Proving Temple's hypothesis for ¹Σ⁺, ³Σ⁺ and ³Π in NC¹¹⁺ at R = 1 bohr

Two electrons move in the continuum around fixed nuclei: N and C are a distance R apart, where R = 1. In atomic units Ĥ = h₁ + h₂ + 1/r₁₂, with h = −∇²/2 − 7/r_N − 6/r_C. Energies omit the nuclear repulsion, 42/1 = 42. The point group is C∞v, of whose rotations about the z axis only multiples of 45° are used to sort the states. In each of the sectors ¹Σ⁺ (totally symmetric), ³Σ⁺ and ³Π (transforming like x), the levels are E₀ ≤ E₁ ≤ …, with each multiplet counted once. How much repulsion must a bound on E₁ keep for Temple's inequality to bound E₀?

Bounds are rounded outwards (lower ones and ρ down, upper ones up). Gaps and widths come from the printed numbers, and the gaps are rounded up.

For a normalized ψ of K symmetrized correlated Gaussians, λ = ⟨Ĥ⟩ is an upper bound and r = (Ĥ − λ)ψ is the residual. If λ < ρ ≤ E₁, then (Ĥ − E₀)(Ĥ − ρ) ≥ 0, which gives Temple's E₀ ≥ λ − ‖r‖²/(ρ − λ). Even with half its kinetic energy, h is certified to stay above −63. So with T the electrons' kinetic energy and any s > 0, Ĥ + c ≥ (T + s)/2 for c = 126 + s/2. Dividing the product by Ĥ + c discounts the residual's short wavelengths, and gives the weighted bound E₀ ≥ λ − μ(ρ + c)/(ρ − λ) for a certified μ ≥ 2⟨r|(T + s)⁻¹|r⟩. Both norms are rounded up far enough to cover the rounding of λ.

The states of h below −3.81 are counted by the eigenvalues above 1 of its Birman–Schwinger kernel. Expanding that in 1300 Sturmians, with a bound on the rest, shows that eigenvalue number 32 is at most 0.975, so there are only 31: 11×σ + 6×π + 3×δ + φ. Gaussian orbitals |i⟩ approximate those, and 4×σ + 2×π more, marked °, allow for correlation. Bounds on their residuals prove h ≥ Σ eᵢ|i⟩⟨i| − 3.81(1 − P), where P projects on all 39. These are the main ones used below, with their radius about the centre of charge, their mean inverse distance from each kind of centre (which shows where they sit) and their e:

orbital | √⟨r²⟩ | ⟨1/r_N⟩ | ⟨1/r_C⟩ | e
1σ | 0.513 | 6.96 | 1.02 | −30.564
2σ | 0.591 | 1.06 | 5.96 | −25.102
3σ | 0.591 | 1.99 | 1.90 | −13.190
1π | 0.750 | 1.63 | 1.26 | −12.197
4σ | 1.0 | 1.80 | 0.82 | −10.449
2π | 0.92 | 1.30 | 1.46 | −9.504
5σ | 1.2 | 0.87 | 1.61 | −9.196
6σ | 1.4 | 0.98 | 0.99 | −6.547
7σ | 1.1 | 1.19 | 1.22 | −6.376
4π | 1.3 | 0.93 | 0.94 | −5.754
5π | 1.8 | 0.73 | 0.77 | −5.199
11σ | 2.2 | 0.70 | 0.71 | −3.938
7π° | 1.1 | 1.09 | 2.76 | −2.021
8π° | 1.1 | 3.02 | 1.08 | −1.861
14σ° | 0.97 | 3.29 | 3.93 | 0.060

Without repulsion a configuration has its bare energy, the sum of its e. A state with an electron outside P is only known to lie above −30.564 − 3.81 = −34.374, a ceiling on every bound from these orbitals. Bazley's projection restores part of the repulsion: by Cauchy–Schwarz, 1/r₁₂ is at least the operator that is (Q r₁₂ Q)⁻¹ on a set Q of configurations and 0 elsewhere, so that replacement lowers every level. A bound is set either by an eigenvalue of the matrix inside Q or by something left outside. Q starts from the lowest two configurations. Each later step adds the lowest one outside if that holds the bound down, and otherwise the one that gains most at that step. The first few give a certificate: with their bare energies D on a diagonal and a rounded matrix M ≥ Q r₁₂ Q, completing squares in D + M⁻¹ − x leaves as many negative ones as there are eigenvalues below x. That is done with the exact M⁻¹ and shown rounded, without terms under 0.0005, and rounding M and x can leave it a little below the table's row for the same configurations. The conclusions use each table's last row, and not these short certificates. Each table also shows how far below λ the two bounds on E₀ fall with that ρ, rounded up.

¹Σ⁺ has 15·16/2 (σ⊗σ) + 8·9/2 (π⊗π) + 3·4/2 (δ⊗δ) + 1·2/2 (φ⊗φ) = 163 configurations. With K = 256 (21 s), λ = −56.938106, ‖r‖² = 9.27, s = 20, c = 136 and μ = 3.93×10⁻⁶.

added to Q | its bare energy | ρ set by | ρ | ρ − λ | Temple gap | weighted gap
nothing |  | 1σ 2σ | −55.67 | 1.268106 | 7.32 | 0.000249
(1σ)² | −30.564 − 30.564 = −61.128 | 1σ 2σ | −55.67 | 1.268106 | 7.32 | 0.000249
1σ 2σ | −30.564 − 25.102 = −55.666 | Q's matrix | −54.66 | 2.278106 | 4.07 | 0.000141
1σ 3σ | −30.564 − 13.190 = −43.754 | Q's matrix | −54.64 | 2.298106 | 4.04 | 0.000140
1σ 5σ | −30.564 − 9.196 = −39.760 | Q's matrix | −54.63 | 2.308106 | 4.02 | 0.000139
(2σ)² | −25.102 − 25.102 = −50.204 | Q's matrix | −54.62 | 2.318106 | 4.00 | 0.000138
2σ 4σ | −25.102 − 10.449 = −35.551 | Q's matrix | −54.62 | 2.318106 | 4.00 | 0.000138
all 163 |  | Q's matrix | −54.58 | 2.358106 | 3.94 | 0.000136

Dropping the repulsion already gives ρ > λ. For the first three, with x = −54.634:

rows of M | rows of M⁻¹, to four decimals | diagonal of D + M⁻¹ − x
0.318  −0.052  −0.060 | 3.2355  0.2011  0.3070 | −3.2585
−0.052  1.006  −0.111 | 0.2011  1.0241  0.1784 | −0.0079
−0.060  −0.111  0.705 | 0.3070  0.1784  1.4727 | 12.3527

The quadratic form is about 12.353(v₃ + 0.025v₁ + 0.014v₂)² − 3.266(v₁ − 0.060v₂)² + 0.0014v₂². Outside Q nothing is below (2σ)² at −50.204, so E₁ ≥ −54.634.

³Σ⁺ has 15·14/2 (σ⊗σ) + 8·7/2 (π⊗π) + 3·2/2 (δ⊗δ) = 136 configurations. With K = 256 (16 s), λ = −54.5737748, ‖r‖² = 8.86, s = 50, c = 151 and μ = 6.99×10⁻⁶.

added to Q | its bare energy | ρ set by | ρ | ρ − λ | Temple gap | weighted gap
nothing |  | 1σ 3σ | −43.76 | 10.8137748 | 0.820 | 0.0000694
1σ 2σ | −30.564 − 25.102 = −55.666 | 1σ 3σ | −43.76 | 10.8137748 | 0.820 | 0.0000694
1σ 3σ | −30.564 − 13.190 = −43.754 | Q's matrix | −42.39 | 12.1837748 | 0.728 | 0.0000624
1σ 7σ | −30.564 − 6.376 = −36.940 | Q's matrix | −42.37 | 12.2037748 | 0.727 | 0.0000623
1σ 6σ | −30.564 − 6.547 = −37.111 | Q's matrix | −42.35 | 12.2237748 | 0.725 | 0.0000622
1σ 14σ° | −30.564 + 0.060 = −30.504 | Q's matrix | −42.33 | 12.2437748 | 0.724 | 0.0000621
1σ 11σ | −30.564 − 3.938 = −34.502 | Q's matrix | −42.31 | 12.2637748 | 0.723 | 0.0000620
all 136 |  | Q's matrix | −42.22 | 12.3537748 | 0.718 | 0.0000616

Dropping the repulsion already gives ρ > λ. For the first three, with x = −42.363:

rows of M | rows of M⁻¹, to four decimals | diagonal of D + M⁻¹ − x
1.015  −0.095  0.036 | 0.9974  0.1245  −0.0154 | −12.3056
−0.095  0.743  −0.145 | 0.1245  1.3951  0.1707 | 0.0041
0.036  −0.145  1.159 | −0.0154  0.1707  0.8846 | 6.3076

The quadratic form is about −12.306(v₁ − 0.010v₂ + 0.001v₃)² + 6.308(v₃ + 0.027v₂)² + 0.0008v₂². Outside Q nothing is below 1σ 4σ at −41.013, so E₁ ≥ −42.363.

³Π has 15·8 (σ⊗π) + 8·3 (π⊗δ) + 3·1 (δ⊗φ) = 147 configurations. With K = 256 (25 s), λ = −41.31888, ‖r‖² = 10.1, s = 50, c = 151 and μ = 5.86×10⁻⁵. This ψ also reaches ³Φ, which Bazley's bound puts above −34.662.

added to Q | its bare energy | ρ set by | ρ | ρ − λ | Temple gap | weighted gap
nothing |  | 1σ 2π | −40.068 | 1.25088 | 8.08 | 0.00520
1σ 1π | −30.564 − 12.197 = −42.761 | 1σ 2π | −40.068 | 1.25088 | 8.08 | 0.00520
1σ 2π | −30.564 − 9.504 = −40.068 | Q's matrix | −39.021 | 2.29788 | 4.40 | 0.00286
1σ 5π | −30.564 − 5.199 = −35.763 | Q's matrix | −38.994 | 2.32488 | 4.35 | 0.00283
1σ 4π | −30.564 − 5.754 = −36.318 | Q's matrix | −38.974 | 2.34488 | 4.31 | 0.00280
1σ 8π° | −30.564 − 1.861 = −32.425 | Q's matrix | −38.950 | 2.36888 | 4.27 | 0.00278
1σ 7π° | −30.564 − 2.021 = −32.585 | Q's matrix | −38.935 | 2.38388 | 4.24 | 0.00276
all 147 |  | Q's matrix | −38.900 | 2.41888 | 4.18 | 0.00272

Dropping the repulsion already gives ρ > λ. For the first three, with x = −38.995:

rows of M | rows of M⁻¹, to four decimals | diagonal of D + M⁻¹ − x
0.805  −0.201  −0.032 | 1.3112  0.2674  0.0560 | −2.4548
−0.201  1.031  −0.217 | 0.2674  1.0499  0.1323 | −0.0231
−0.032  −0.217  1.787 | 0.0560  0.1323  0.5767 | 3.8087

The quadratic form is about 3.809(v₃ + 0.015v₁ + 0.035v₂)² − 2.456(v₁ − 0.108v₂)² + 0.0010v₂². Outside Q nothing is below 2σ 1π at −37.299, so E₁ ≥ −38.995, against the table's −38.994.

Below, E₀ is enclosed by λ and the smallest gap. Separate Ritz calculations bound E₁ from above. The width of E₀'s enclosure is given relative to the ionization energy (the ion's ground energy, from a separate trial function, less this level's upper bound: −30.545 + 56.938 = 26.393 for ¹Σ⁺, −30.545 + 54.573 = 24.028 for ³Σ⁺, −30.545 + 41.318 = 10.773 for ³Π).

sector | leading configurations of E₀ → E₁ (uncertified) | E₀ | width | E₁ | E₁ − E₀
¹Σ⁺ | (1σ)² (98%) → 1σ 2σ (98%) | [−56.938242, −56.938106] | 0.00052% | [−54.58, −54.499] | [2.358, 2.440]
³Σ⁺ | 1σ 2σ (over 99%) → 1σ 3σ (99%) | [−54.5738364, −54.5737748] | 0.00026% | [−42.22, −42.155] | [12.353, 12.419]
³Π | 1σ 1π (97%) → 1σ 2π (97%) | [−41.32160, −41.31888] | 0.025% | [−38.9, −38.821] | [2.418, 2.501]

The second Ritz value of ψ's Gaussians, −42.117 in ³Σ⁺, is above E₁ and would be a false ρ. The lowest triplet is ³Σ⁺, as the same methods give ³Π ≥ −41.32160, ³Δ ≥ −36.961, ³Φ ≥ −34.662 and at least −34.374 in every other sector.